Young-diagram inequalities for the SU(3) chain of corner-sharing triangular bipyramids

For each n ∈ ℤ, the sites aₙ, bₙ, cₙ and dₙ have three states (colours), P swaps two sites, and

H = Σₙ [P(aₙ, bₙ) + P(aₙ, cₙ) + P(aₙ, dₙ) + P(bₙ, aₙ₊₁) + P(cₙ, aₙ₊₁) + P(dₙ, aₙ₊₁) + P(bₙ, cₙ) + P(bₙ, dₙ) + P(cₙ, dₙ)].

Bound the ground-state energy per cell, e, in exact rationals.

Bounds and percentage ranges are rounded outwards (lower ends down, upper ends up), but values after ≈ are rounded to the nearest. The gap and percentages come from the printed bounds.

Averaged over n, let x = ⟨P(aₙ, bₙ) + P(aₙ, cₙ) + P(aₙ, dₙ) + P(bₙ, aₙ₊₁) + P(cₙ, aₙ₊₁) + P(dₙ, aₙ₊₁)⟩/6 and y = ⟨P(bₙ, cₙ) + P(bₙ, dₙ) + P(cₙ, dₙ)⟩/3, so that e = 6x + 3y. A block here is two groups of sites, with one coupling inside each and one between them. The sum P(A) of all swaps in a group equals Σ(column − row) over the boxes of its Young diagram, which has at most three rows and is written by row lengths. The swaps across are P(A; B) = P(A ∪ B) − P(A) − P(B), and α⊗β → γ gives the diagrams of A, B and A ∪ B. A block's lowest level, averaged over its images under the lattice's symmetries, is a linear inequality on the means, and a linear program combines these.

Single bonds give x ≥ −1 and y ≥ −1, so e ≥ −6 − 3 = −9. Such blocks of three gain nothing in x and y alone.

Blocks of four sites:
- P(a₁, a₂; b₁, c₁) is least for [11]⊗[2] → [211], at −2 + 1 − 1 = −2, tied with [2]⊗[11] → [211] and [2]⊗[2] → [22], so x ≥ −1/2 (the last optimum had −1).
- P(a₁, b₁, c₁, d₁) is least in [211], at −1 − 2 + 1 = −2, so x + y ≥ −2/3 (was −2).
Then e = 3x + 3(x + y) ≥ −3/2 − 2 = −7/2 = −3.5. An optimal point is x = −1/2, y = −1/6.

Blocks of five sites:
- 3P(b₁, c₁, d₁; a₁, a₂) + 5P(b₁, c₁, d₁) is least for [111]⊗[11] → [221], at 3(−2 + 3 + 1) + 5×(−3) = −9, tied with [111]⊗[2] → [311] and [21]⊗[2] → [221], so 6x + 5y ≥ −3 (was −23/6).
Then e = (12/5)x + (3/5)(6x + 5y) ≥ −6/5 − 9/5 = −3. An optimal point is x = −1/2, y = 0.

Blocks of six sites:
- P(b₁, c₁, d₁, b₂, c₂; a₂) is least for [32]⊗[1] → [321], at 0 − 2 = −2, tied with [41]⊗[1] → [411], so x ≥ −2/5 (was −1/2).
Then e = (12/5)x + (3/5)(6x + 5y) ≥ −24/25 − 9/5 = −69/25 = −2.76. An optimal point is x = −2/5, y = −3/25.

All two-group blocks of up to six among seven consecutive sites (ordered a₁, b₁, c₁, d₁, a₂, …), with 7 unknowns, stay at −69/25.

From above, take products of antisymmetrized blocks. A swap is −1 inside one, and between blocks its mean is the chance of equal colours. Periods of 1, 2 and 3 cells were searched.
- Single sites, repeated every cell: give colour 1 to a₁, colour 2 to b₁, d₁ and colour 3 to c₁. Then x = 0 and y = (2×0 + 1)/3 = 1/3, so e ≤ 1.
- Pairs, repeated every two cells: antisymmetrize b₁c₁ in colours {1, 2}, d₁a₂ in colours {2, 3}, b₂c₂ in colours {1, 2} and d₂a₃ in colours {1, 3}. Then x = (10×1/4 − 2×1)/12 = 1/24 and y = (−2×1 + 4×1/4)/6 = −1/6, so e ≤ −1/4 = −0.25.
- Up to three sites, repeated every three cells: antisymmetrize a₁b₁c₁ in a singlet, d₁a₂b₂ in a singlet, c₂d₂a₃ in a singlet and b₃c₃d₃ in a singlet. Then x = (−6×1 + 12×1/3)/18 = −1/9 and y = (−5×1 + 4×1/3)/9 = −11/27, so e ≤ −17/9 ≈ −1.8889.

Numerically, weighted clusters of 9 sites certify e ≥ −2.198 (0.6 s for the best cluster tried), and a matrix-product state of bond dimension 32 certifies e ≤ −2.141 (3 s). The gap between the rational bounds −69/25 and −17/9 is 0.871, about 17% of the best upper bound's depth below the infinite-temperature energy of 3. By the numerical bounds, the rational lower bound's own error is 64 to 72% of that gap.

The matrix-product state has x = −0.1902 and y = −0.3333 (uncertified). Its excess over −69/25 is the sum of each inequality's slack times its multiplier:

inequality | slack | multiplier | product
x ≥ −2/5 | 0.2098 | 12/5 | 0.5035
6x + 5y ≥ −3 | 0.1923 | 3/5 | 0.1154

These products, from the rounded means, add up to 0.6189.

With coupling J on the y bonds, e = 6x + 3Jy. The inequalities above give:

J | optimal x, y | e ≥
0 to 5/3 | −2/5, −3/25 | −12/5 − (9/25)J
5/3 to 4 | 1/3, −1 | 2 − 3J